Deep tunnelling of CD₃ in methanesulfenic acid

The CD₃ group of methanesulfenic acid (SMILES CSO), with the dihedral C–S–O–H near 90°, turns about its C–S bond. In cm⁻¹, on 2π-periodic functions,

H = −3.18 d²/dφ² + V, V = 770(1 − cos 3φ)/2 − 6(1 − cos 6φ)/2.

V was fitted to MP2/def2-TZVPP energies along a relaxed scan, and F = 3.18 comes from the reduced moment of inertia; the rounded numbers define H.

The ground state, of energy E₀, has period 2π/3. The lowest level whose state gains a phase exp(2πi/3) over that angle lies higher by δ. Bound δ without subtracting two energies. All claims are about this model, not about experiment.

Bounds on E₀, δ and the integrals M and R are rounded outwards (lower ones down, upper ones up), but the tabulated q± and ψ± to the nearest. Ratios, percentages and bounds on δ come from the printed numbers.

Put θ = 3φ, let ψ be the ground state, and write M = ∫ψ² dθ and R = ∫ψ⁻² dθ over one period. Write the other state as fψ, with f(θ + 2π) = exp(2πi/3)f(θ). Then δ = min 28.62∫ψ²|f′|²/∫ψ²|f|². Over any period f changes by √3|f|, so by Cauchy–Schwarz 3|f|² ≤ R∫ψ²|f′|², and δ ≥ 85.86/(MR). Since 4·6 < 770, V rises all the way from θ = 0 to π, and ψ falls. Now try f = 1 + (exp(2πi/3) − 1)t, with t(θ) = R⁻¹∫₀^θ ψ⁻². It has |f|² = 1 − 3t(1 − t), and ψ²t ≤ θ/R up to π, so ∫ψ²|f|² ≥ M − 3π²/R and δ ≤ 85.86/(MR − 3π²).

A rough E₀ is enough. With c = cos θ, exp(2.43c) has local energy 210.0018 − 315.4534c + 174.9982c² ≥ 67.8, which is Barta's lower bound. The state cos^10(θ/2) has ⟨c⟩ = 10/11 and energy 28.62·10²/76 + 770/22 − 6·21/(11·12) ≈ 37.66 + 35.00 − 0.95. So 67.8 ≤ E₀ ≤ 71.8.

Start at the barrier top with ψ = 1, ψ′ = 0, and follow ψ″ = qψ, q = (V − E₀)/28.62, into the well. By Sturm's comparison a larger q makes ψ larger. On 4 steps of 45°, use q₊ = (max V − 67.8)/28.62 or q₋ = (min V − 71.8)/28.62, with values of ψ± at each step's end:

θ | V | q₋ | q₊ | ψ₋ | ψ₊
180° to 135° | 770.0 to 654.2 | 20.35 | 24.54 | 17.3 | 24.5
135° to 90° | 654.2 to 379.0 | 10.73 | 20.49 | 269 | 896
90° to 45° | 379.0 to 109.8 | 1.326 | 10.87 | 1180 | 14200
45° to 0° | 109.8 to 0.0 | −2.509 | 1.466 | held | 63600

The first entries are cosh(4.511π/4) and cosh(4.953π/4). ψ₋ is held constant from the step on which it would turn down, since the true ψ keeps rising. Integrating exactly, M ≤ 2∫ψ₊² ≤ 2.44×10⁹ and R ≤ 2∫ψ₋⁻² ≤ 0.444, which already proves δ ≥ 7.92×10⁻⁸ cm⁻¹. The table refines the steps, and its starred rows use 71.386 ≤ E₀ ≤ 71.388, from 11 plane waves and a Schur complement.

steps | M | R | δ | upper/lower | time
4 | [3030000, 2.44×10⁹] | [0.403, 0.444] | [7.92×10⁻⁸, 7.04×10⁻⁵] | 890 | 1 ms
20 | [6.68×10⁷, 2.71×10⁸] | [0.4043, 0.4078] | [7.76×10⁻⁷, 3.18×10⁻⁶] | 4.1 | 2 ms
100 | [1.12×10⁸, 1.65×10⁸] | [0.4047, 0.4064] | [1.28×10⁻⁶, 1.90×10⁻⁶] | 1.48 | 7 ms
500 | [1.25×10⁸, 1.49×10⁸] | [0.4049, 0.4062] | [1.41×10⁻⁶, 1.70×10⁻⁶] | 1.21 | 40 ms
2500 | [1.27×10⁸, 1.46×10⁸] | [0.4049, 0.4062] | [1.44×10⁻⁶, 1.67×10⁻⁶] | 1.16 | 200 ms
2500* | [1.293×10⁸, 1.308×10⁸] | [0.406000, 0.406016] | [1.616×10⁻⁶, 1.636×10⁻⁶] | 1.012 | 200 ms
20000* | [1.2994×10⁸, 1.3012×10⁸] | [0.4060067, 0.4060093] | [1.6252×10⁻⁶, 1.6275×10⁻⁶] | 1.0014 | 1.5 s

At 2500 steps the rough E₀ accounts for 92% of ln(upper/lower). In the end E₀ is known to 0.002 cm⁻¹ and δ to 2.3×10⁻⁹, or 0.14% of itself; subtraction would need both levels to 11 digits (uncertified, it gives 1.6263×10⁻⁶). Half a tunnelling period of the CD₃ group in methanesulfenic acid is about 1.0×10⁻⁵ s. Mathieu's deep-well formula 171.72·√(2/π)·s^(3/4)·exp(−4√s), with s = 770/28.62 ≈ 26.9043 and the term −6(1 − cos 6φ)/2 ignored, gives 1.58×10⁻⁶, or 0.972 times the lower bound.

Gaps and ratios use the printed bounds unless stated. Intermediate decimals and uncertified values are each rounded from full precision. The final bounds are the row with 20000 steps, and the worked staircase is the first row.